Second-order bounds on the C5–C6 π bond order in aniline

Aniline, C₆H₇N, is the planar ring C(NH₂)–CH–CH–CH–CH–CH, numbered 1 to 6 in that order, with N7 on C1. The ring atoms lie on a circle in the yz plane, with z pointing from its centre to C1 and numbers increasing from +z towards +y, and outside bonds are radial (120° angles within substituents). Its bonds, and their symmetric copies, are C1–C2 = 1.41, C2–C3 = 1.39, C3–C4 = 1.40, C1–N7 = 1.38, N–H = 1.01 and C–H = 1.09 Å. Ĥ is the Coulomb Hamiltonian of 8 π electrons (42 more are frozen) in 7 orbitals: π₁² π₂² π₃² π₄² of Hartree–Fock (RHF) in cc-pVDZ, and the 3 virtual π combinations closest to the STO-3G space. Its rounded integrals define a finite-basis problem, not the continuum one. Energies are in Eh, with totals counted from E(RHF) = −285.754 Eh. The Fock levels are π₁ −0.527 (30% on N7), π₂ −0.437 (40% on N7), π₃ −0.332 (27% each on C2 and C6), π₄ −0.277 (29% on C4), π₅ 0.250 (27% each on C3 and C5), π₆ 0.265 (36% on C1) and π₇ 0.479 (19% on C1). Percentages are uncertified weights of orbitals on atoms and, below, of vectors in excitations i → a of the RHF determinant (only the largest are listed).

ψ is the lowest of 260 ¹A₁ states (in C₂v), and A is the C5–C6 π bond order, ½(u†v + v†u) summed over spin, for their atomic p_x orbitals u and v, averaged over its C₂v images. Operators are projected on these states. Atomic orbitals are the valence STO-3G functions, projected on the active orbitals and Löwdin-orthogonalized. Enclose ⟨A⟩ in ψ with a width quadratic in the error of the trial states φ: configuration interaction truncated by excitation rank. A sharp floor under the second level may be used. Bounds are rounded outwards. Widths are taken from the printed bounds; other table entries, intermediate steps and diagnostics use unrounded values.

As exceptions, shares of the width and ratios quoted in the text come from the printed numbers. The bound s on the sine of φ's angle to ψ is rounded up.

The one-electron matrix of A has the rounded eigenvalues −0.25 (×2), 0 (×3), 0.25 (×2). Filling the unrounded ones from either end with 4 pairs gives A₋ = −1 ≤ A ≤ A₊ = 1. The second ¹A₁ level (73% π₄ → π₆), rounded down, is β = 0.281. A verified Cholesky factorization of Ĥ − β plus a rank-one term proves that only ψ lies below it (this step needs the whole matrix, and is not timed below). Let E and a be the means in φ, r = (Ĥ − E)φ, σ = ‖r‖ and f = (A − a)φ. By Temple and Eckart, the sine of φ's angle to ψ is at most s = σ/√(σ² + (β − E)²).

For x ⊥ φ, subtracting [Ĥ, |x⟩⟨φ| − |φ⟩⟨x|] from A leaves ⟨A⟩ unchanged since ψ is an eigenstate (the hypervirial theorem). In φ, the mean becomes a′ = a − 2⟨r, x⟩ and the spread ρ = ‖f − Kx‖, where K is Ĥ − E projected off φ. Splitting ψ along and across φ then puts ⟨A⟩ between a′ ∓ 2sρ + s²(A∓ − a′ ∓ 2σ‖x‖), and solving Kx ≈ f removes the term linear in s.

CISDTQ has E = −0.0635 and σ = 0.008517, so s = 0.008517/√(0.008517² + 0.3445²) ≈ 0.0248. It has a = 0.64420, ‖f‖ = 0.2981 and ⟨r, f⟩ = 1.60×10⁻⁶. On f, K has mean 0.63036 and root mean square 0.68292, so the best multiple is x = (0.63036/0.68292²) f = 1.35 f, with ρ = 0.2981×√(1 − (0.63036/0.68292)²) ≈ 0.115. With x minimizing ρ among m vectors f, Kf, …:
m | ms | ρ | ‖x‖ | a′ | 2sρ | lower | upper
0 | – | 0.298 | 0 | 0.64420 | 0.0147 | 0.628 | 0.660
1 | 1 | 0.115 | 0.403 | 0.64419 | 0.00567 | 0.637 | 0.651
2 | 4 | 0.0544 | 0.533 | 0.64398 | 0.00269 | 0.6402 | 0.6469
4 | 6 | 0.0125 | 0.595 | 0.64414 | 0.000620 | 0.6425 | 0.6450
8 | 9 | 0.00101 | 0.601 | 0.64413 | 4.98×10⁻⁵ | 0.6430 | 0.6445
16 | 13 | 6.47×10⁻⁶ | 0.601 | 0.64413 | 3.20×10⁻⁷ | 0.6431 | 0.6444

At m = 8 the bounds are 0.64413 − 4.98×10⁻⁵ − 0.000611×(1.644 + 0.010) and 0.64413 + 4.98×10⁻⁵ + 0.000611×(0.356 + 0.010). The two terms in ρ are then 6.6% of the width, against 92% at m = 0. The last x is 28% π₄ → π₇, 16% π₂ → π₆ and 14% π₁ → π₆, and its largest contributions to a′ − a are −1.6×10⁻⁵ (π₁ π₂ π₃² π₄² → π₅² π₆² π₇²), −1.2×10⁻⁵ (π₂² π₃² π₄² → π₅² π₆² π₇²) and −1.1×10⁻⁵ (π₁² π₃² π₄² → π₅² π₆² π₇²).

Diagonalization gives 0.6441, from which these errors are counted. Each row uses the first m within 15% of its best width, and the last column divides its width by 0.0360, the distance from RHF's 0.6801 to the uncertified true 0.6441 (A₋ or A₊ marks a bound no better than that):
φ | dimension | σ | s | error of a | of the last a′ | width at m = 0 | m used | lower | upper | relative width
RHF | 1 | 0.225 | 0.625 | 0.036 | 0.036 | 1.3 | 2 | −0.2 | A₊ | 33
CISD | 51 | 0.0713 | 0.205 | 0.0059 | 0.0021 | 0.33 | 4 | 0.56 | 0.68 | 3.3
CISDT | 134 | 0.0638 | 0.184 | 0.0043 | 0.0016 | 0.29 | 4 | 0.582 | 0.666 | 2.3
CISDTQ | 222 | 0.00852 | 0.0248 | 8.1×10⁻⁵ | 1.6×10⁻⁵ | 0.032 | 8 | 0.6430 | 0.6445 | 0.042
CISDTQ5 | 253 | 0.00787 | 0.0229 | 6.6×10⁻⁵ | 1.3×10⁻⁵ | 0.029 | 8 | 0.6432 | 0.6444 | 0.033

From CISD to CISDTQ5, s falls 9.0-fold, the plain width 11-fold and the corrected one 100-fold. The RHF value, 0.68014, is first excluded by CISD, and CISDTQ5 proves that correlation in this space lowers ⟨A⟩ by 0.0357 to 0.0370. Of the uncertified shift, −0.0360, changes of occupation (chiefly π₃ −0.071, π₄ −0.062, π₅ +0.075, π₆ +0.070 and π₇ +0.030) supply −0.0356. The other −0.0004 is off-diagonal, A_pq times the density matrix, with its largest terms from π₂–π₄ (2×0.0550×0.0194 ≈ 0.0021), π₁–π₂ (2×0.0900×(−0.0115) ≈ −0.0021) and π₄–π₆ (2×0.0374×(−0.0272) ≈ −0.0020).